Ground state of 14 particles with the Coulomb repulsion 1/r on a sphere under gravity

14 identical classical particles lie on the sphere ρ² + z² = 1, each with the energy U = 10(1 + z) (ρ is the distance from the z axis). Each of the 91 pairs adds v = 1/r, with r the straight-line distance. Enclose the lowest energy E₀ over all configurations.

Bounds are rounded outwards (lower ones down, upper ones up). Gaps come from the printed bounds.

The tangent in r² at r = 1.47 gives v ≥ 1.0204 − 0.15741r² (rounded outwards). All points lie in a ball of squared radius 1, so Σ_pairs r² ≤ 196, while U ≥ 0, and E₀ ≥ 62.0.

The best of 600 numerical descents (point group Cs), with its particles grouped by place on the meridian, and with distances and energies from the unrounded positions:
particles | ρ | z | azimuths φ (°) | nearest r | ΣU | Σv within
8 | 0.83 to 0.88 | −0.55 to −0.48 | 0 44 91 135 180 225 269 316 | 0.54 to 0.62 | 38.97259 | 26.12230
5 | 0.498 | −0.867 | 0 72 143 217 288 | 0.516 | 6.64829 | 13.81362
1 | 0.001 | −1 | – | 0.515 | 2×10⁻⁶ | 0
Pairs between rows add 44.56029 (1 with 2), 8.11288 (1 with 3), 9.69596 (2 with 3). The total, verified and rounded up, gives E₀ ≤ 147.926.

Let K(x, x′) = Σ_m K_m(s, s′) cos m(φ − φ′), s being the place on the meridian. If each K_m is a positive semidefinite form in a few functions of s, then Σ_ij K, with i = j included, is a sum of squares. Subtracting it and sharing the one-body terms among the pairs gives E₀ ≥ 91 min [v − 2K(x, x′) + W(x) + W(x′)] with W = [U − K(x, x)]/13. With functions adapted to the trial configuration above, a semidefinite program picks K at sampled positions, and the minimum is then bounded rigorously on small cells that cover all positions. Its dual, the relaxed optimum, is a pair distribution that no configuration need have. The table gives its (uncertified) particle count and mean z in zones cut midway between the rows above. Gaps are relative to 14a|v′(a)| = 25.8, with a = 0.542 the median nearest distance.
functions for m = 0, 1, … | relaxed optimum | lower bound | gap | seconds
4 2 1 | 8.94 at −0.59, 3.08 at −0.88, 1.98 at −1 | 138.42 | 37% | 4.9
5 3 2 1 | 8.02 at −0.55, 5.9 at −0.89, 0.08 at −0.98 | 143.73 | 16% | 4.6
7 5 4 3 2 | 8.79 at −0.55, 4.5 at −0.89, 0.71 at −0.97 | 146.57 | 5.3% | 7.2
10 8 6 6 4 3 2 1 | 7.72 at −0.51, 5.33 at −0.86, 0.95 at −1 | 147.732 | 0.75% | 11
13 11 9 9 7 7 5 4 3 2 1 | 7.68 at −0.5, 5.33 at −0.86, 0.99 at −1 | 147.812 | 0.44% | 21

A harmonic costs nothing on a thin ring where its own sum vanishes. On the trial's largest row, the unrounded angles give Σ_ij cos m(φ − φ′) = 0.0004, 0.002, 0.05, 2×10⁻⁵, 0.13, 0.01, 0.01, 63.22, 0.03, 0.07 for m = 1 to 10. Of the best kernel's gap of 0.114 (with shares from unrounded values), 20% is the trial's Σ_ij K, led by m = 0 (10%), m = 5 (5%) and m = 3 (3%). Passing from sampled positions to whole cells loses 38%, and the rest is pairs above the minimum.

The number n of particles with z > cos(3π/4) ≈ −0.707 is 8 in the trial and 7.68 in the best kernel's relaxed optimum. Once n is fixed, pairs with two, one or no particles there can have separate minima. For n = 8 a new kernel gives 28 × 1.627238 + 48 × 1.624949 + 15 × 1.618195 ≥ 147.833. One more kernel is made for n = 0 to 7 together and one for n = 9 to 14 together (70 s in all), and each n takes the best bound from any kernel, the earlier ones included:
n | E, at least
0 to 5 | 148.022
6 | 147.941
7 | 147.862
8 | 147.833
9 | 147.885
10 | 147.984
11 to 14 | 148.074
Bounds above 147.926 rule out all but n = 7 to 9 for a ground state. In all, 147.833 ≤ E₀ ≤ 147.926, a gap of 0.36% against the tangent's 333%.